The head of the 3 ← 0 band of ⁶⁶Zn³⁴S

For the ¹Σ⁺ state of ⁶⁶Zn³⁴S, let ρ = r/(2.075 Å) > 0 be the scaled bond length and z = 1 − 1/ρ. At rotational quantum number J, in cm⁻¹,

H_J = 0.1747(−d²/dρ² + J(J + 1)/ρ²) + V, V = 272500z² − 338000z³ − 418000z⁴ − 664000z⁵ + 14000000z⁶.

The constant B = 0.1747 belongs to the reduced mass 22.417 u. V was fitted to CCSD(T)/def2-TZVPP energies from 1.87 to 2.41 Å (rms error 2 cm⁻¹ about its unrounded minimum) and made to keep a single well outside that range; the rounded numbers define H_J.

Its eigenvalues are E(v, J), v = 0, 1, …. The R branch has lines R(J) = E(3, J + 1) − E(0, J). Find a J at which they stop rising and turn back, and prove it. All claims are about this model, not about experiment.

Bounds, including derived ones, are rounded outwards (lower ones down, upper ones up). Widths come from the rounded bounds, not all of which are printed.

An uncertified grid solution has rotational constants B₀ = 0.174227 and B₃ = 0.171341. With m = J + 1 the lines are then near 1284.57 + 0.345568m − 0.002886m², highest at J ≈ 58.9. The centrifugal term −4Dm³, with D = 0.1747²/272500 = 1.12×10⁻⁷, moves this to 58.1, and the grid's own lines peak at J = 58. A proof needs opposite signs for

R(58) − R(57) = E(3, 59) − E(3, 58) − E(0, 58) + E(0, 57),
R(59) − R(58) = E(3, 60) − E(3, 59) − E(0, 59) + E(0, 58).

Upper bounds alone decide neither. Sharp lower bounds up to v = 3 need a rough one on v = 4. Sturm's theorem gives V ≥ 207000(z − 0.002)² − 4 on z < 1. This Kratzer potential has the exact levels 207000·0.998²·(1 − g/n²) − 4, with g = 207000/0.1747 = 1184888.38 and n = v + ½ + √(g + (J + ½)²). Hence E(4, 57) ≥ 2256.7 (n = 1094.543407), E(4, 58) ≥ 2276.6 (n = 1094.596615), E(4, 59) ≥ 2296.7 (n = 1094.650737) and E(4, 60) ≥ 2317.2 (n = 1094.705774).

At J = 59, the 4 functions ρ^(1230.6 + k) exp(−1220ρ), k = 0, 1, 2, 3, have Ritz values θ = 832.9754, 1261.9918, 1686.9780, 2108.0418, rounded up. The residuals (H − θᵢ)φᵢ of the Ritz vectors have the Gram matrix

G ≈ [4.77968, −29.6206, 0.228517, 3.90137; −29.6206, 186.951, −37.0813, 8.17961; 0.228517, −37.0813, 477.767, −88.3193; 3.90137, 8.17961, −88.3193, 935.340].

The distances to 2296.7 are d = 1463.72, 1034.71, 609.722, 188.658. Lehmann's lower bounds are the eigenvalues of the matrix form of Temple's formula,

θᵢδᵢⱼ − Gᵢⱼ/√(dᵢdⱼ) ≈ [832.9721, 0.0241, −0.0002, −0.0074; 0.0241, 1261.8111, 0.0467, −0.0185; −0.0002, 0.0467, 1686.1944, 0.2604; −0.0074, −0.0185, 0.2604, 2103.0839],

namely E(0, 59) ≥ 832.9721, E(1, 59) ≥ 1261.8111, E(2, 59) ≥ 1686.1942 and E(3, 59) ≥ 2103.0840.

The table's first two rows take their upper bounds from ρ^1230.6 to ρ^1233.6, times exp(−1220ρ), and each later row adds one power at either end. Widths of enclosures are relative to 2B = 0.3494, the spacing of lines near the band's origin. Bounds that are not printed are kept to 7 decimals. Lehmann's times leave out optimizing the Kratzer potential and the exponents.

lower bounds | width of E(0, 59) | width of E(3, 59) | R(58) − R(57) | R(59) − R(58) | time
Kratzer | 9840% | 52700% | [−219, 219] | [−219, 219] | 300 ms
Lehmann, 4 functions | 0.94% | 1420% | [−5.0, 5.0] | [−5.0, 5.0] | 20 ms
Lehmann, 6 functions | 0.0038% | 1400% | [−4.9, 4.9] | [−4.9, 4.9] | 30 ms
Lehmann, 8 functions | 2.9×10⁻⁵% | 2.6% | [−0.008, 0.011] | [−0.014, 0.005] | 30 ms
Lehmann, 10 functions | 2.9×10⁻⁵% | 0.11% | [0.00114, 0.00186] | [−0.00491, −0.00414] | 40 ms
Lehmann, 12 functions | 2.9×10⁻⁵% | 0.0023% | [0.001504, 0.001520] | [−0.004520, −0.004503] | 50 ms
Lehmann, 14 functions | 2.9×10⁻⁵% | 5.7×10⁻⁵% | [0.0015119, 0.0015125] | [−0.0045114, −0.0045109] | 50 ms

Both signs are first decided with 10 functions. The last row gives

J | E(0, J) | E(3, J + 1) | R(J)
57 | [792.3836128, 792.3836129] | [2087.1727267, 2087.1727269] | [1294.7891138, 1294.7891141]
58 | [812.5061891, 812.5061892] | [2107.2968152, 2107.2968154] | [1294.7906260, 1294.7906263]
59 | [832.9725963, 832.9725964] | [2127.7587113, 2127.7587114] | [1294.7861149, 1294.7861151]

So the R branch of ⁶⁶Zn³⁴S turns back at J = 58, about 10.2 cm⁻¹ above the band's origin. The rigid estimate 58.9 is 1 line too late, and the corrected one, 58.1, names the right line.

Gaps and ratios use the printed bounds unless stated. Intermediate decimals and uncertified values are each rounded from full precision.